Ground-state bootstrap of a soft mode with two components

On the whole of ℝ², with ħ = 1, H = ½(p_x² + p_y²) + V and
  V = 0.25(x² + y²) + 0.25(x² + y²)² − 2x²y² + 0.25(x² + y²)³ + x² − 0.5xy.
Bound the ground energy E₀ on both sides.

Bounds, including derived ones, are rounded outwards (lower ones down, upper ones up). Widths and growth factors come from the printed numbers, and keep two significant digits.

Expanded, V = 0.25x⁶ + 0.75x⁴y² + 0.75x²y⁴ + 0.25y⁶ + 0.25x⁴ − 1.5x²y² + 0.25y⁴ + 1.25x² − 0.5xy + 0.25y². The ground state is invariant under (x, y) → (−x, −y). The partial derivatives of V are
  V_x = 1.5x⁵ + 3x³y² + 1.5xy⁴ + x³ − 3xy² + 2.5x − 0.5y
  V_y = 1.5x⁴y + 3x²y³ + 1.5y⁵ − 3x²y + y³ − 0.5x + 0.5y
Stationarity, ⟨[H, O]⟩ = 0, gives
  O = xp_x: ⟨p_x²⟩ = 1.5⟨x⁶⟩ + 3⟨x⁴y²⟩ + 1.5⟨x²y⁴⟩ + ⟨x⁴⟩ − 3⟨x²y²⟩ + 2.5⟨x²⟩ − 0.5⟨xy⟩
  O = yp_y: ⟨p_y²⟩ = 1.5⟨x⁴y²⟩ + 3⟨x²y⁴⟩ + 1.5⟨y⁶⟩ − 3⟨x²y²⟩ + ⟨y⁴⟩ − 0.5⟨xy⟩ + 0.5⟨y²⟩
  O = xp_y − yp_x: −4⟨x³y⟩ + 4⟨xy³⟩ − 0.5⟨x²⟩ − 2⟨xy⟩ + 0.5⟨y²⟩ = 0
So E₀ = ⟨ε⟩, with ε = x⁶ + 3x⁴y² + 3x²y⁴ + y⁶ + 0.75x⁴ − 4.5x²y² + 0.75y⁴ + 2.5x² − xy + 0.5y².

Every state has ⟨O†O⟩ ≥ 0, and the ground state also has ⟨O†[H, O]⟩ ≥ 0, as O cannot lower its energy. For O = ∂_x + W, with a polynomial W, these are ⟨P⟩ ≥ 0 and ⟨N⟩ ≥ 0, where
  P = xV_x + W² − W_x, N = ½V_xx − 2WV_x + 0.5|∇W|², and likewise in the other variables.

From below:
  O = ∂_x + 1.8x − 0.15y + 0.37x³ + 0.01x²y − 0.25xy² + 0.02y³: P₁ = 1.6369x⁶ + 0.0074x⁵y + 2.8151x⁴y² + 0.0098x³y³ + 1.5629x²y⁴ − 0.01xy⁵ + 0.0004y⁶ + 2.332x⁴ − 0.075x³y − 3.903x²y² + 0.147xy³ − 0.006y⁴ + 4.63x² − 1.06xy + 0.2725y² − 1.8
  O = ∂_y − 0.21x + 1.1y + 0.08x³ + 0.05x²y + 0.04xy² + 0.51y³: P₂ = 0.0064x⁶ + 0.008x⁵y + 1.5089x⁴y² + 0.0856x³y³ + 3.0526x²y⁴ + 0.0408xy⁵ + 1.7601y⁶ − 0.0336x⁴ + 0.155x³y − 2.9068x²y² − 0.1262xy³ + 2.122y⁴ − 0.0059x² − 1.042xy + 0.18y² − 1.1
  ε − 0.496P₁ − 0.51P₂ = 0.1848336x⁶ − 0.0077504x⁵y + 0.8341714x⁴y² − 0.0485168x³y³ + 0.6679756x²y⁴ − 0.015848xy⁵ + 0.1021506y⁶ − 0.389536x⁴ − 0.04185x³y − 1.081644x²y² − 0.00855xy³ − 0.329244y⁴ + 0.206529x² + 0.05718xy + 0.27304y² + 1.4538
This equals 1.4538 + vᵀGv, where the positive pivots of G's Gaussian elimination show that it is a sum of squares:
  v = (y³, xy², x²y, x³, y, x), G = [0.1021506, −0.007924, 0.2, 0.018, −0.164622, −0.017; −0.007924, 0.2679756, −0.0422584, 0.2, 0.012725, −0.21; 0.2, −0.0422584, 0.4341714, −0.0038752, −0.330822, 0.01; 0.018, 0.2, −0.0038752, 0.1848336, −0.030925, −0.194768; −0.164622, 0.012725, −0.330822, −0.030925, 0.27304, 0.02859; −0.017, −0.21, 0.01, −0.194768, 0.02859, 0.206529], pivots ≈ 0.10, 0.27, 0.040, 0.021, 0.0042, 0.0011
Hence E₀ ≥ 1.4538.

Give weight 1 to x and y and weight 3 to each momentum. Both conditions, for all O up to a total weight, and stationarity, for products of two such O, form a semidefinite program in the moments. Its least and greatest ⟨H⟩ bound E₀, and its duals are checked exactly. The width between the bounds is relative to the zero-point energy, E₀ − min V ≈ 1.51.

constraints | free moments | lower | upper | width | seconds
⟨V⟩ with position moments only | 15 | −0.0001 | none | — | 0.02
weight 3, without ⟨O†[H, O]⟩ ≥ 0 | 14 | 1.460 | none | — | 0.02
weight 3 (12 operators) | 19 | 1.460 | 1.94 | 0.32 | 0.05
weight 4 (21 operators) | 34 | 1.494 | 1.532 | 0.025 | 0.1
weight 5 (33 operators) | 52 | 1.51001 | 1.5121 | 0.0014 | 0.3
weight 6 (51 operators) | 70 | 1.510500 | 1.510585 | 5.6×10⁻⁵ | 0.9
weight 7 (75 operators) | 97 | 1.51052767 | 1.51052788 | 1.4×10⁻⁷ | 3

Trial states give E₀ ≤ 1.5162 (Hartree product) and E₀ ≤ 1.51052773 (44 oscillator states a variable). The bootstrap's upper bound passes the first at weight 5.

With constraints left out at weight 5, each bound's distance from the opposite end of the best interval, [1.51052767, 1.51052773], grows by the factor in brackets:

restriction | lower | upper
no O above weight 3 mixes variables | 1.489 (×42) | 1.588 (×49)
⟨O†O⟩ only without momenta | 1.07 (×850) | 1.66 (×95)
⟨O†[H, O]⟩ ≥ 0 only to weight 4, stationarity kept | 1.51001 (×1.0) | 1.521 (×6.7)
⟨O†O⟩ only to weight 4 | 1.494 (×32) | 1.529 (×12)
no O of weight 5 acts on x | 1.500 (×20) | 1.531 (×13)

The same constraints bound other means. The further columns are uncertified.

mean of | certified at weight 5 | a loose optimum at weight 3, without ⟨O†[H, O]⟩ ≥ 0 | Hartree product state
x² | [0.24491, 0.24569] | 0.26 | 0.24
y² | [0.3048, 0.3066] | 0.31 | 0.30
xy | [0.01929, 0.02004] | 0.021 | 0 within 10⁻⁴
x⁴ | [0.16520, 0.16606] | 0.19 | 0.16
p_x² | [1.0396, 1.0413] | 1.00 | 1.04

The covariance of x and y is in [0.01929, 0.02004], so they are correlated. The variance of y is at least 0.304, so the dipole sum rule makes its polarizability at least 4 × 0.304² ≥ 0.369. The harmonic approximation min V + ½Σω, with min V ≈ 0 and ω ≈ 0.62, 1.62, gives 1.12, which is provably too low.